Five neutrons in the 0j15/2 shell with a Gaussian force: bounds on the lowest I = 45/2 level

Five neutrons occupy one j = 15/2 orbit, a finite basis of 16 states. In MeV,
H = −2 n₀ − 0.64 n₂ − 0.34 n₄ − 0.23 n₆ − 0.17 n₈ − 0.13 n₁₀ − 0.1 n₁₂ − 0.07 n₁₄,
where n_J counts the pairs of angular momentum J = 0, 2, …, 14. The pair energies come, scaled and rounded, from an attraction ∝ exp(−r²/μ²) that acts only in even partial waves, with μ = 0.5 in units of the oscillator length. Bound E, the lowest of the two levels with total spin I = 45/2.

Bounds are rounded outwards (lower ones down, upper ones up), and the certificate's collected terms down. Gaps and percentages come from the printed numbers.

⟨H⟩ depends only on the mean n_J ≥ 0, so minimizing it under any conditions that every state obeys bounds E from below. There are 5·4/2 = 10 pairs, so E ≥ 10·(−2) = −20. Written as a sum over pairs, I² fixes X = 6 n₂ + 20 n₄ + 42 n₆ + 72 n₈ + 110 n₁₀ + 156 n₁₂ + 210 n₁₄ at I(I + 1) + 5·3·j(j + 1) = 2115/4 + 3825/4 = 1485. These sum rules give −6.36, at n₀ = 41/14 and n₁₄ = 99/14.

The square of the rank-k multipole operator (k = 2, …, 15) can't be negative. Recoupled into pairs, it is G_k = 5 + 2 Σ R_k(J) n_J ≥ 0, with R_k(J) = −16{15/2 15/2 J; 15/2 15/2 k} (a 6j symbol). With v particles unpaired (the seniority), the quasi-spin Casimir gives n₀ = (5 − v)(13 − v)/32. Only v = 5 occurs here, so n₀ = 0.

Of these 15 inequalities the minimum violates eight. Each step imposes the violated one that raises the bound most. Only the closest runners-up are named, and bounds come from the unrounded minima.
1. Imposing n₀ ≤ 0 gives E ≥ −2.42, at n₂ = 205/68 and n₁₄ = 475/68. In its place, G₃ (which was −4.8) would give −4.02, G₇ (which was −3.3) would give −4.49 and G₅ (which was −7.1) would give −4.63.
2. G₃ = 5 − (881790 n₀ + 642694 n₂ + 194470 n₄ − 236642 n₆ − 400722 n₈ − 164970 n₁₀ + 294294 n₁₂ + 248430 n₁₄)/440895 is −3.33 there. Imposing G₃ ≥ 0 gives E ≥ −1.97, at n₂ ≈ 1.93, n₈ ≈ 1.60 and n₁₄ ≈ 6.47. In its place, G₅ (which was −3.4) would give −2.16.
3. G₅ = 5 − (25194 n₀ + 9386 n₂ − 8758 n₄ − 7462 n₆ + 6738 n₈ + 4914 n₁₀ − 9438 n₁₂ + 11154 n₁₄)/12597 is −3.02 there. Imposing G₅ ≥ 0 gives E ≥ −1.80, at n₂ ≈ 1.39, n₆ ≈ 1.77, n₁₂ ≈ 0.641 and n₁₄ ≈ 6.20.
4. G₄ = 5 + (529074 n₀ + 297882 n₂ − 57214 n₄ − 233478 n₆ − 82278 n₈ + 179010 n₁₀ + 85722 n₁₂ − 248430 n₁₄)/264537 is −0.61 there. Imposing G₄ ≥ 0 gives E ≥ −1.79, at n₂ ≈ 1.42, n₆ ≈ 1.36, n₈ ≈ 0.338, n₁₂ ≈ 0.931 and n₁₄ ≈ 5.95.
Now all 15 hold. For a certificate, subtract the conditions with rounded multipliers, collect terms, and give all 10 pairs the lowest coefficient:
H ≥ H − 1.21 (−n₀) − 0.134 G₃ − 0.0595 G₅ − 0.0111 G₄ − 0.00236 (X − 1485)
≥ 2.4816 − 0.4252 n₀ − 0.4270 n₂ − 0.3671 n₄ − 0.4265 n₆ − 0.4265 n₈ − 0.4241 n₁₀ − 0.4269 n₁₂ − 0.4270 n₁₄
≥ 2.4816 − 10·0.4270 ≥ −1.79.
Leaving out one group at a time, the linear program falls to −3.09 without seniority, to −2.42 without the odd-rank G_k and to −1.80 without the even-rank G_k.

Trial states in this sector bound E from above. The best I = 45/2 vector in 7 determinants (7 ms), with n_J ≈ 0, 0, 0.33, 1.01, 0.76, 1.27, 2.77, 3.85, gives E ≤ −1.18. (A state of greatest G₂ does as well, to two decimals.) The best vector's excess of 0.61 MeV over −1.79 comes from the certificate's terms (multiplier times value in the unrounded state), led by 0.134·2.54 for G₃ (56%), 0.0595·3.60 for G₅ (35%), 0.0111·1.95 for G₄ (4%) and 0.0599·0.335 for n₄ (3%). The other 2% is rounding and smaller terms.

For O of the form a†a†a† (T1) or a†a†a (T2), the three-body terms of O†O + OO† ≥ 0 cancel, which leaves 40 matrix conditions on the n_J, of size ≤ 8. Step 4 violates twelve, above all T2 at rank 9/2. That one implies −17 n₀ + 16 n₂ + 57 n₄ + 40 n₆ + 8 n₈ + 26 n₁₀ + 117 n₁₂ − 66 n₁₄ ≥ 0, where step 4 has −204, and this cut alone gives −1.72. With all 40, a minimum (uncertified) has n_J ≈ 0, 0.93, 0.13, 0.55, 0.65, 0.99, 2.22, 4.53.
conditions | E ≥ | gap | time
sum rules | −6.36 | 268% | <1 ms
linear program | −1.79 | 32% | 1 ms
+ T1 | −1.79 | 32% | 20 ms
+ T2 | −1.55 | 19% | 60 ms
Gaps to the upper bound are shares of the 1.93 MeV spread of the pair energies. So −1.55 ≤ E ≤ −1.18 MeV, with the lower bound from the T2 row, whose own certificate isn't printed.

Adding ⟨H⟩ ≤ −1.18 and extremizing each n_J encloses its mean in the true lowest state.
J | linear program | + T1, T2
0 | 0.00 to 0.00 | 0.00 to 0.00
2 | 0.00 to 1.51 | 0.00 to 0.97
4 | 0.00 to 2.49 | 0.00 to 1.45
6 | 0.00 to 2.59 | 0.00 to 1.77
8 | 0.00 to 3.68 | 0.00 to 2.32
10 | 0.00 to 5.20 | 0.52 to 3.28
12 | 0.00 to 6.99 | 1.51 to 4.52
14 | 1.60 to 6.21 | 2.56 to 4.76